Stability against breakup of a negative biexciton with hole masses 10 and 1 and electron masses 1.5, 1.5 and 1

Five point charges move in continuous three-dimensional space, with H = Σ pᵢ²/2mᵢ + Σᵢ<ⱼ qᵢqⱼ/rᵢⱼ and ħ = 1. Particles 1 to 5 have charges +1, −1, −1, +1, −1 and masses 10, 1.5, 1.5, 1, 1. E is the bottom of the spectrum, at zero total momentum, with identical particles symmetric in space. Labels such as 12 name groups of particles. Is there a bound state, and by how much?

All bounds are rounded outwards (lower ones down, upper ones up). Percentages come from the printed numbers and, except the first trial function's, are rounded down.

By the HVZ theorem the continuum starts at the lowest breakup into two fragments. A trial energy proves binding only against lower bounds on those. A fragment with no attraction counts as 0, and a pair with attraction −g/r and ν = 1/mᵢ + 1/mⱼ has −g²/(2ν). Triples are bounded below by a verified local energy (Barta) or by their pairs, and quadruples by a splitting into triples. Upper bounds come from Gaussians or from their own breakups. Rounded outwards:
12, 13: g = 1, ν = 23/30, energy [−0.65218, −0.65217]
15: g = 1, ν = 1.1, energy [−0.45455, −0.45454]
24, 34: g = 1, ν = 5/3, energy −0.3
45: g = 1, ν = 2, energy −0.25
123: [−0.68747, −0.68401], at least 4.8% below its pair 12
124, 134: [−0.65338, −0.65217], not shown to be below its pair 12
125, 135: [−0.65325, −0.65217], not shown to be below its pair 12
145: [−0.45526, −0.45454], not shown to be below its pair 15
234: [−0.31745, −0.31588], at least 5.2% below its pair 24
245, 345: [−0.30165, −0.30022], at least 0.073% below its pair 24
1234: [−1.12405, −0.99129]
1235: [−0.88214, −0.68401]
1245, 1345: [−0.99256, −0.90217]
2345: [−0.42722, −0.31588]

The breakups, up to symmetry, are:
fragments | their charges | energy
1234 + 5 | 0, −1 | [−1.12405, −0.99129]
245 + 13 | −1, 0 | [−0.95383, −0.95239]
125 + 34 | −1, 0 | [−0.95325, −0.95217]
123 + 45 | −1, 0 | [−0.93747, −0.93401]
1245 + 3 | 0, −1 | [−0.99256, −0.90217]
234 + 15 | −1, 0 | [−0.77200, −0.77042]
1235 + 4 | −2, +1 | [−0.88214, −0.68401]
124 + 35 | +1, −2 | [−0.65338, −0.65217]
145 + 23 | +1, −2 | [−0.45526, −0.45454]
2345 + 1 | −2, +1 | [−0.42722, −0.31588]
235 + 14 | −3, +2 | 0
The threshold is in [−1.12405, −0.99129].

A first trial function is exp(−Σ aᵢⱼrᵢⱼ²), with a₁₂ = a₁₃ = 0.21, a₁₅ = 0.0016, a₂₄ = a₃₄ = 0.043, a₄₅ = 4.8×10⁻⁴ and the rest zero. Its kinetic energy is (3/2)Σaν ≈ (3/2)(2 × 0.21 × 23/30 + 0.0016 × 1.1 + 2 × 0.043 × 5/3 + 4.8×10⁻⁴ × 2) ≈ 0.702. Each ⟨1/r⟩ is √(8/(πΩ)), where Ω is the pair's resistance in a network of conductances aᵢⱼ: Ω₁₂ = Ω₁₃ = 4.355, Ω₁₄ = 13.94, Ω₁₅ = 481.5, Ω₂₃ = 7.905, Ω₂₄ = Ω₃₄ = 13.55, Ω₂₅ = Ω₃₅ = 484.8, Ω₄₅ = 489.0. The potential energy is −2 × 0.7647 + 0.4274 − 0.07272 + 0.5676 − 2 × 0.4335 + 2 × 0.07248 − 0.07216 ≈ −1.401. The total, about −0.699, is 38% short of −1.12405.

Sums of such Gaussians, symmetrized and with every aᵢⱼ locally optimized as a random search adds terms, under a growing cap on their widths, give in ball arithmetic the upper bounds U. Margins are relative, and rounded down.
Gaussians | U | margin below −1.12405 | below −0.99129 (no proof) | seconds
1 | −0.819 | −27.2% | −17.4% | 0.1
4 | −0.946 | −15.9% | −4.57% | 0.4
12 | −0.982 | −12.7% | −0.938% | 1.4
35 | −0.99011 | −12.0% | −0.120% | 3.1
100 | −0.99837 | −11.2% | 0.714% | 8.2
300 | −1.00019 | −11.1% | 0.897% | 44

The best U is 0.0089 below the fragments' own upper bound, but two upper bounds prove nothing. Binding stays unproved until 1234 + 5 can be shown to lie above −1.00019. A separate splitting of H into triples gives E ≥ −1.5453, so the binding energy is at most 0.555.

In the last trial state (⟨1/r⟩ is rounded so as to raise the energy, and ⟨r⟩ is uncertified):
pairs | qᵢqⱼ | ⟨1/r⟩ | ⟨r⟩ | ⟨r⟩ of the pair alone
12, 13 | −1 | 0.89251 | 2.00 | 1.15
14 | +1 | 0.39027 | 3.36 | –
15 | −1 | 0.25666 | 6.38 | 1.65
23 | +1 | 0.43282 | 3.10 | –
24, 34 | −1 | 0.45989 | 3.24 | 2.50
25, 35 | +1 | 0.21170 | 6.74 | –
45 | −1 | 0.28536 | 6.15 | 3.00